Positive kernels for the spin-1 chain with Heisenberg couplings 1/r², short-range biquadratic bonds and single-ion anisotropy

Each site n ∈ ℤ has a spin Sₙ of length 1 (ħ = 1), and

H = Σₙ Σᵣ J(r) Sₙ·Sₙ₊ᵣ + Σₙ [−0.5 (Sₙ·Sₙ₊₁)² + 0.5 (Sᶻₙ)²],

with J(r) = 1/r² for every r ≥ 1. Bound the ground-state energy per site, e, with no cut-off on the range.

Bounds are rounded outwards (lower ones down, upper ones up), and each term of a lower bound, such as the self-energy, is rounded down. Gaps and percentages come from the printed numbers.

For a block of ℓ adjacent spins with total spin T, let Q(ℓ) = T² ≥ 0. Summed over positions, it holds each pair at distance r < ℓ with weight 2(ℓ − r), and each Sₙ² with weight ℓ. Since J = 1, 1/4, 1/9, 1/16, 1/25, 1/36, … is convex, the numbers a(ℓ) = [J(ℓ − 1) − 2J(ℓ) + J(ℓ + 1)]/2 are positive: a(4) = 47/3600, a(5) = 37/7200, a(6) ≈ 0.00243, a(7) ≈ 0.00129, …. Per site, the sum of a(ℓ)Q(ℓ) over ℓ ≥ 4 is ½G(0) Sₙ² + Σᵣ G(r) Sₙ·Sₙ₊ᵣ, where G equals J for r ≥ 3 and continues inwards along a straight line, G(2) = 23/144, G(1) = 5/24 and G(0) = 37/144. G is called a positive kernel because this operator is nonnegative.

Taking that operator out of H leaves J − G = 19/24 at r = 1 and 13/144 at r = 2, the short-range terms, and the self-energy −(37/288) Sₙ² = −37/144. Apart from that constant, this is the sum of the translates of

K = (19/48) (S₁·S₂ + S₂·S₃) + (13/144) S₁·S₃ − (1/4) [(S₁·S₂)² + (S₂·S₃)²] + (1/6) [(Sᶻ₁)² + (Sᶻ₂)² + (Sᶻ₃)²],

and so at least K's lowest level per site. The sectors of K begin at −2.3243 for total Sᶻ = 0 (7 states), −2.126 for ±1 (6), −17/36 ≈ −0.472 for ±2 (3) and 127/144 ≈ 0.882 for ±3 (1). So e ≥ −2.3243 − 0.257 = −2.5813.

A matrix-product state of bond dimension 24, with blocks of over 49 spins bounded piecewise by Cauchy–Schwarz, gives e ≤ −2.250. It has ⟨Q(4)⟩ = 2.03, ⟨Q(5)⟩ = 2.51, ⟨Q(6)⟩ = 2.41, ⟨Q(7)⟩ = 2.78 and ⟨Q(12)⟩ = 3.39. Its Σ a(ℓ)⟨Q(ℓ)⟩ over 4 ≤ ℓ ≤ 49 is 0.057, which is 17% of the gap from −2.250 down to −2.5813.

Using only blocks with ℓ ≥ 6 gives G(0), …, G(4) ≈ 0.10111, 0.0889, 0.0767, 0.0644, 0.0522, so J − G ≈ 0.9111, 0.1733, 0.0467, 0.0103. Sharing each remaining term unevenly among its copies on five spins gives

K = 0.15 S₁·S₂ + 0.3 S₂·S₃ + 0.3111 S₃·S₄ + 0.15 S₄·S₅ + 0.1 S₁·S₃ − 0.0267 S₂·S₄ + 0.1 S₃·S₅ + 0.02335 S₁·S₄ + 0.02335 S₂·S₅ + 0.0103 S₁·S₅ − 0.1 (S₁·S₂)² − 0.15 (S₂·S₃)² − 0.15 (S₃·S₄)² − 0.1 (S₄·S₅)² − 0.05 (Sᶻ₁)² + 0.25 (Sᶻ₂)² + 0.1 (Sᶻ₃)² + 0.25 (Sᶻ₄)² − 0.05 (Sᶻ₅)².

The lowest sectors of K begin at −2.23972 for total Sᶻ = 0, −2.228 for ±1, −1.935 for ±2 and −1.453 for ±3. So e ≥ −2.2398 − 0.1012 (self-energy) − 0.0003 (rounding of the couplings) = −2.3413.

Below, couplings that fit in a cluster are bounded by minimizing over density matrices with equal left and right marginals. The longer ones are each set to their least value, −2 J(r), or absorbed in a kernel that equals J at those distances. It is the straight line, or an optimized one that may hold any squares of weighted sums of 25 adjacent spins. A gap is the distance to −2.250 as a fraction of that bound's depth below the infinite-temperature energy of −1/3.

spins | ΣJ beyond the cluster | bond by bond | gap | straight line | gap | optimized | gap | its time
3 | 0.39 | −3.160 | 47% | −2.470 | 11% | −2.452 | 11% | 0.08 s
4 | 0.28 | −3.093 | 44% | −2.466 | 11% | −2.449 | 10% | 0.1 s
5 | 0.22 | −2.747 | 26% | −2.333 | 4.3% | −2.327 | 4.0% | 0.3 s

Altogether −2.327 ≤ e ≤ −2.250. The lower bound comes from the table's optimized entry for five spins, by a separate certificate that is not printed. On five spins the optimized kernel leaves a gap of 0.077, 6.5 times smaller than the 0.497 from bounding far bonds one by one. The kernels there, and the uncertified means of Sₙ·Sₙ₊ᵣ, are:

r | J | straight-line G | optimized G | mean with the optimized G | in the trial state
0 | – | 0.101 | 0.090 | – | –
1 | 1.0 | 0.089 | 0.085 | −1.322 | −1.241
2 | 0.25 | 0.077 | 0.075 | 0.728 | 0.604
3 | 0.11 | 0.064 | 0.064 | −0.749 | −0.472
4 | 0.063 | 0.052 | 0.053 | 0.749 | 0.350